Five strictly correlated electrons in a harmonic wire

On a continuous line, ρ is the density of oscillator levels of unit length, occupied by 2 in n = 0, 1 in n = 1, 1 in n = 2 and 1 in n = 3. Pairs at distance d repel with w = exp(−d/4). V is the least mean repulsion of any plan, a joint distribution of the five positions with density ρ.

Bounds on the repulsion are rounded outwards (lower ones down, upper ones up), but the terms of a sum to the nearest. Gaps come from the printed numbers.

Let N(x) be the mean number to the left of x. For falling, convex w, Seidl's plan is optimal (Colombo, De Pascale and Di Marino): draw t uniformly from (0, 1), and put the electrons where N(x) = t, t + 1, t + 2, t + 3 and t + 4. It keeps the count in every interval as steady as whole numbers allow. Here the electrons' territories meet at x = −1.20, −0.35, 0.35 and 1.20.

To bound its energy, cut t into K equal slices. Since w is convex, a pair's mean repulsion in a slice is at least w at its mean distance (Jensen), and at most the chord of w there, drawn across all distances that the positions' ranges allow (w at the least, if they are unbounded). For K = 5, with the chords from unrounded positions:
t | ranges of the positions | mean positions | repulsion ≥ | ≤
0 to 0.2 | −∞ to −2.23, −1.20 to −0.99, −0.35 to −0.21, 0.35 to 0.50, 1.20 to 1.43 | −2.536, −1.093, −0.283, 0.424, 1.316 | 0.6972 + 0.5694 + 0.4771 + 0.3817 + 0.8167 + 0.6844 + 0.5476 + 0.8380 + 0.6705 + 0.8001 ≥ 6.482 | 6.711
0.2 to 0.4 | −2.23 to −1.92, −0.99 to −0.81, −0.21 to −0.07, 0.50 to 0.64, 1.43 to 1.67 | −2.062, −0.895, −0.142, 0.569, 1.550 | 0.7470 + 0.6188 + 0.5180 + 0.4054 + 0.8284 + 0.6935 + 0.5427 + 0.8372 + 0.6551 + 0.7825 ≥ 6.628 | 6.637
0.4 to 0.6 | −1.92 to −1.67, −0.81 to −0.64, −0.07 to 0.07, 0.64 to 0.81, 1.67 to 1.92 | −1.790, −0.723, 0.000, 0.723, 1.790 | 0.7659 + 0.6392 + 0.5335 + 0.4086 + 0.8346 + 0.6966 + 0.5335 + 0.8346 + 0.6392 + 0.7659 ≥ 6.651 | 6.660
0.6 to 0.8 | −1.67 to −1.43, −0.64 to −0.50, 0.07 to 0.21, 0.81 to 0.99, 1.92 to 2.23 | −1.550, −0.569, 0.142, 0.895, 2.062 | 0.7825 + 0.6551 + 0.5427 + 0.4054 + 0.8372 + 0.6935 + 0.5180 + 0.8284 + 0.6188 + 0.7470 ≥ 6.628 | 6.637
0.8 to 1 | −1.43 to −1.20, −0.50 to −0.35, 0.21 to 0.35, 0.99 to 1.20, 2.23 to ∞ | −1.316, −0.424, 0.283, 1.093, 2.536 | 0.8001 + 0.6705 + 0.5476 + 0.3817 + 0.8380 + 0.6844 + 0.4771 + 0.8167 + 0.5694 + 0.6972 ≥ 6.482 | 6.711

Averaging over the slices, with the last upper bound standing for V in gap/V:
K | V ≥ | V ≤ | gap/V | time
1 | 6.56 | 7.93 | 21% | 0.03 s
2 | 6.57 | 6.99 | 6.4% | 0.04 s
5 | 6.5742 | 6.6712 | 1.5% | 0.08 s
20 | 6.5758 | 6.5899 | 0.21% | 0.3 s
100 | 6.57610 | 6.57804 | 0.029% | 2 s
500 | 6.57614 | 6.57645 | 0.0047% | 8 s

The dual certificate is the Kantorovich potential u, whose slope at x is the leftward force from the other electrons when one is at x. With u(−∞) = 0, uncertified and from unrounded positions:
x | ρ | N(x) | the others | u′ | u
−3 | 0.058 | 0.013 | −1.2, −0.3, 0.4, 1.2 | 0.48 | 1.94
−2.5 | 0.29 | 0.090 | −1.1, −0.3, 0.4, 1.3 | 0.54 | 2.19
−2 | 0.70 | 0.339 | −0.9, −0.1, 0.6, 1.6 | 0.58 | 2.47
−1.5 | 0.85 | 0.743 | −0.5, 0.2, 0.9, 2.1 | 0.60 | 2.76
−1 | 1.0 | 1.189 | −2.2, −0.2, 0.5, 1.4 | 0.33 | 3.01
−0.5 | 1.4 | 1.794 | −1.4, 0.2, 1.0, 2.2 | 0.31 | 3.17
0 | 1.4 | 2.500 | −1.8, −0.7, 0.7, 1.8 | 0.00 | 3.22
0.5 | 1.4 | 3.206 | −2.2, −1.0, −0.2, 1.4 | −0.31 | 3.17
1 | 1.0 | 3.811 | −1.4, −0.5, 0.2, 2.2 | −0.33 | 3.01
1.5 | 0.85 | 4.257 | −2.1, −0.9, −0.2, 0.5 | −0.60 | 2.76
2 | 0.70 | 4.661 | −1.6, −0.6, 0.1, 0.9 | −0.58 | 2.47
2.5 | 0.29 | 4.910 | −1.3, −0.4, 0.3, 1.1 | −0.54 | 2.19
3 | 0.058 | 4.987 | −1.2, −0.4, 0.3, 1.2 | −0.48 | 1.94